A Landau-level droplet of nine bosons at L = 20 with Coulomb repulsion: bounds from smaller clusters

Nine bosons in the plane are restricted to one Landau level, with orbitals of angular momentum 0, 1, 2, … and total angular momentum L = 20, which leaves 488 states. A pair of relative angular momentum m (even) has the energy V_m = (2m − 1)!!/(2m)!!, which is 1/r in the lowest level, scaled. Bound the least interaction energy E.

Bounds are rounded outwards (lower ones down, upper ones up), the certificate's constant down, and the first term of each S(x) up. Gaps come from the printed numbers.

The energy is Σ V_m n_m, where n_m ≥ 0 is the mean number of pairs with that m, so conditions on the n_m bound it from below. The m of the 36 pairs sum to 9/2 times the part of L that isn't in the centre of mass, so Σ m n_m ≤ 9·20/2 = 90, a mean m ≤ 5/2. The optimum, on the convex hull of V_m, is n₂ = 27 and n₄ = 9, with V₂ = 3/8 and V₄ = 35/128, so E ≥ 27·(3/8) + 9·(35/128) → 12.58.

The guiding-centre structure factor at wave number √x is a mean square. Averaged over directions, that says S(x) = 4.5 exp(x/2) + Σ n_m L_m(x) ≥ 0, with Laguerre's L_m. With the first term rounded up, that optimum has S(1.2) ≈ 8.2 + 27·(−0.680) + 9·(−0.546) ≈ −15.1. Imposing it at 19 points up to x = 5 gives 16.39, at n₀ ≈ 6.48, n₂ ≈ 21.77 and n₆ ≈ 7.74 (rounded afterwards). The rounded certificate is V_m ≥ 0.7286 − 0.085 m + 0.27 L_m(1.2) for m = 0, 2, …, 20, so E ≥ 36·0.7286 − 0.085·90 − 0.27·8.2 ≥ 16.36. The unrounded certificate, which isn't printed, proves the stronger 16.39.

Clusters give another bound. Let e_k(M) be the least energy of k particles with angular momentum M. Any k of the nine have the same energy per pair as the whole, and a mean internal M ≤ 20(k − 1)/8, so the lower convex hull of e_k over all M ≤ 20 bounds that energy. Only M near the mean are listed, but the hull also takes in the others, bounded by diagonalization or by the hull for k − 1.
k = 3, mean M ≤ 5: for M = 0 to 10, e₃ ≥ 3, 3, 2.0625, 1.5937, 1.5937, 1.5395, 0.9897, 0.9897, 0.9259, 0.8102, 0.8102. The one internal state at M = 3 has (3 V₀ + 9 V₂)/4. The hull rests on M = 3 and 6, so E ≥ (36/3)·[(1/3)·1.5937 + (2/3)·0.9897] ≥ 14.29.
k = 4, mean M ≤ 15/2: for M = 3 to 12, e₄ ≥ 4.1249, 3.4999, 3.4999, 2.9901, 2.8753, 2.4446, 2.4446, 2.3707, 2.3125, 1.8092. The hull rests on M = 4 and 8, so E ≥ (36/6)·[(1/8)·3.4999 + (7/8)·2.4446] ≥ 15.45.
k = 5, mean M ≤ 10: for M = 5 to 15, e₅ ≥ 6.0937, 6.0172, 5.738, 5.028, 4.8664, 4.5121, 4.5121, 4.048, 4.0299, 3.8939, 3.4908. The hull rests on M = 10, so E ≥ (36/10)·4.5121 ≥ 16.24.
k = 6, mean M ≤ 25/2: for M = 8 to 17, e₆ ≥ 8.6885, 8.2104, 7.7166, 7.596, 7.0676, 7.0676, 6.632, 6.2516, 6.1645, 6.0656. The hull rests on M = 12 and 15, so E ≥ (36/15)·[(5/6)·7.0676 + (1/6)·6.2516] ≥ 16.63.
k = 7, mean M ≤ 15: for M = 10 to 20, e₇ ≥ 11.9225, 11.4976, 10.9796, 10.8929, 10.2357, 9.9086, 9.8087, 9.428, 8.977, 8.8629, 8.5519. The hull rests on M = 15, so E ≥ (36/21)·9.9086 ≥ 16.98.
k = 8, mean M ≤ 35/2: for M = 13 to 20, e₈ ≥ 15.4703, 14.7701, 14.5257, 13.9843, 13.729, 13.1676, 13.0999, 12.5822. The hull rests on M = 14 and 18, so E ≥ (36/28)·[(1/8)·14.7701 + (7/8)·13.1676] ≥ 17.18.

From above, the best single configuration, in the orbitals 0⁴ 4⁵ (exponents are occupations), has n₀, n₂, …, n₁₄ ≈ 11.23, 16.56, 3.91, 1.56, 2.73, 0, 0, 0 and, from all its unrounded n_m, E ≤ 19.41. Diagonalization gives 8.47, 17.47, 4.07, 4.71, 1.17, 0.11, 0.004, 6×10⁻⁶ and E ≤ 17.45.
bound | largest matrix | E ≥ | gap/17.45 | time
pairs | 1 | 12.58 | 28% | –
pairs and S(x) | 1 | 16.39 | 6.1% | 2 ms
k = 3 | 14 | 14.29 | 18% | 10 ms
k = 4 | 34 | 15.45 | 11% | 10 ms
k = 5 | 84 | 16.24 | 6.9% | 10 ms
k = 6 | 282 | 16.63 | 4.7% | 40 ms
k = 7 | 364 | 16.98 | 2.7% | 50 ms
k = 8 | 434 | 17.18 | 1.5% | 60 ms

For L = 17 to 22, the best of these methods, rerun at each L, put E in [18.54, 18.90], [18.08, 18.27], [17.63, 18.11], [17.18, 17.45], [16.78, 16.96], [16.43, 16.80]. So it falls strictly on reaching L = 18, 20 and 21, where the lowest state can't be a centre-of-mass excitation.